The 0–0 Franck–Condon factor for ⁷⁴Ge¹⁹F → ⁷⁴Ge¹⁹F⁺

In the photoionization of ⁷⁴Ge¹⁹F, each electronic state has a vibrational Hamiltonian H = −B d²/dρ² + V on ρ = r/rₑ > 0, where r is the bond length and z = 1 − 1/ρ. In cm⁻¹, for the reduced mass 15.114 u, without rotation or electron spin:

⁷⁴Ge¹⁹F (²Π): rₑ = 1.753 Å, B = 0.363, V = 316600z² − 349000z³ − 59000z⁴ − 866000z⁵ + 8200000z⁶, fitted to CCSD(T)/def2-TZVPP energies from 1.57 to 2.11 Å.
⁷⁴Ge¹⁹F⁺ (¹Σ⁺): rₑ = 1.674 Å, B = 0.398, V = 423100z² − 439000z³ − 133000z⁴ − 871000z⁵ + 11000000z⁶, fitted to CCSD(T)/def2-TZVPP energies from 1.50 to 1.98 Å.

Outside those ranges each V is only made to keep a single well. These rounded numbers define the problem. Use energy bounds to enclose q, the squared overlap in r of the two exact ground states. All claims are about this model, not about experiment.

Bounds, including any figure marked "at least", are rounded outwards (lower ones down, upper ones up), with Eckart's ε − L and α rounded up, and β − L down. Percentages, ratios and ⟨V⟩ (as ε less the kinetic energy) come from the printed numbers, but ε − L for several functions does not.

If a trial state has energy ε, and L ≤ E₀ and ε < β ≤ E₁, then Eckart's inequality limits its angle α from the ground state: sin²α ≤ (ε − L)/(β − L), in radians. A better L is Temple's, ε − σ²/(β − ε), where σ² is the energy variance. Kratzer's potential D(z − η)² supplies a first L, and β, through its levels D(1 − η)²(1 − g/n²), with g = D/B and n = v + ½ + √(g + ¼).

For ⁷⁴Ge¹⁹F, V ≥ 244580(z − 0.00027)² − 0.08 (g = 673770) gives L = 297.5, and V ≥ 245000(z − 0.0007)² − 1 gives β = 890. The state ρ^933.83 exp(−932ρ) has kinetic energy 0.363·932²/1866.66 = 168.917 and ⟨V⟩ ≈ 169.427, so ε ≤ 338.344. Then sin²α ≤ 40.9/592.5, and α ≤ 0.266. Its energy variance is 115.6, so Temple's bound is L = 338.133, which gives sin²α ≤ 0.211/551.8 and α ≤ 0.0196. On a grid, uncertified, α = 0.0053.

For ⁷⁴Ge¹⁹F⁺, V ≥ 335000(z − 0.00024)² − 0.1 (g = 841710) gives L = 364.6, and V ≥ 336000(z − 0.0006)² − 1 gives β = 1092.1. The state ρ^1030.8 exp(−1029ρ) has kinetic energy 0.398·1029²/2060.6 = 204.513 and ⟨V⟩ ≈ 205.123, so ε ≤ 409.636. Then sin²α ≤ 45.1/727.5, and α ≤ 0.252. Its energy variance is 135.0, so Temple's bound is L = 409.437, which gives sin²α ≤ 0.199/682.6 and α ≤ 0.0171. On a grid, uncertified, α = 0.0048.

In r the trial states decay as exp(−531.66001r) and exp(−614.69534r), and peak at 1.7564 and 1.6769 Å. With I(n, k) = Γ(n)/kⁿ their overlap is

I(1965.63, 1146.35535)/√(I(1868.66, 1063.32002)·I(2062.6, 1229.39068)) ≈ 0.59017 ≈ cos 0.93952.

Angles between states obey the triangle inequality, so with Temple's bounds the exact states are 0.93952 ± 0.0367 apart, and 0.313 ≤ q ≤ 0.384. The table's later rows mix in neighbouring powers of ρ, equally on both sides, and θ is the angle between the two trial states.

functions | L from | ε − L of ⁷⁴Ge¹⁹F | α of ⁷⁴Ge¹⁹F | ε − L of ⁷⁴Ge¹⁹F⁺ | α of ⁷⁴Ge¹⁹F⁺ | θ | q | width/0.348636 | time
1 | Kratzer | 40.9 | 0.266 | 45.1 | 0.252 | 0.9395 | [0.01, 0.84] | 238% | –
1 | Temple | 0.211 | 0.0196 | 0.199 | 0.0171 | 0.93952 | [0.313, 0.384] | 20% | 5 ms
3 | Temple | 0.210 | 0.0196 | 0.198 | 0.0171 | 0.93983 | [0.313, 0.384] | 20% | 9 ms
5 | Temple | 9.23×10⁻⁵ | 0.000410 | 6.71×10⁻⁵ | 0.000314 | 0.9391936 | [0.3479, 0.3494] | 0.43% | 10 ms
7 | Temple | 7.51×10⁻⁷ | 3.69×10⁻⁵ | 6.29×10⁻⁷ | 3.04×10⁻⁵ | 0.93918833 | [0.34855, 0.34869] | 0.040% | 20 ms
9 | Temple | 3.14×10⁻⁸ | 7.55×10⁻⁶ | 1.69×10⁻⁸ | 4.98×10⁻⁶ | 0.93918814 | [0.348611, 0.348636] | 0.0072% | 30 ms

Three functions gain almost nothing over one. From 1 to 9 functions the sum of Temple's two gaps shrinks 8500000-fold, but that of the angles, which go as their square roots, only 2900-fold. In the last row ⁷⁴Ge¹⁹F contributes 60% of the total. Harmonic states exp(−a(r − rₑ)²/2), with a₁ = 303.905 and a₂ = 367.933 Å⁻² and centres 0.079 Å apart, would give q = [2√(a₁a₂)/(a₁ + a₂)]·exp(−0.079²a₁a₂/(a₁ + a₂)) ≈ 0.35230, too high by at least 0.0036. In the Franck–Condon approximation, at least 65.1% of the transitions leave ⁷⁴Ge¹⁹F⁺ vibrationally excited. The nine functions put the zero-point energies in [338.28680, 338.28681] and [409.58051, 409.58052], so it changes by an amount in [71.29370, 71.29372] cm⁻¹.

Gaps and ratios use the printed bounds unless stated. Intermediate decimals and uncertified values are each rounded from full precision.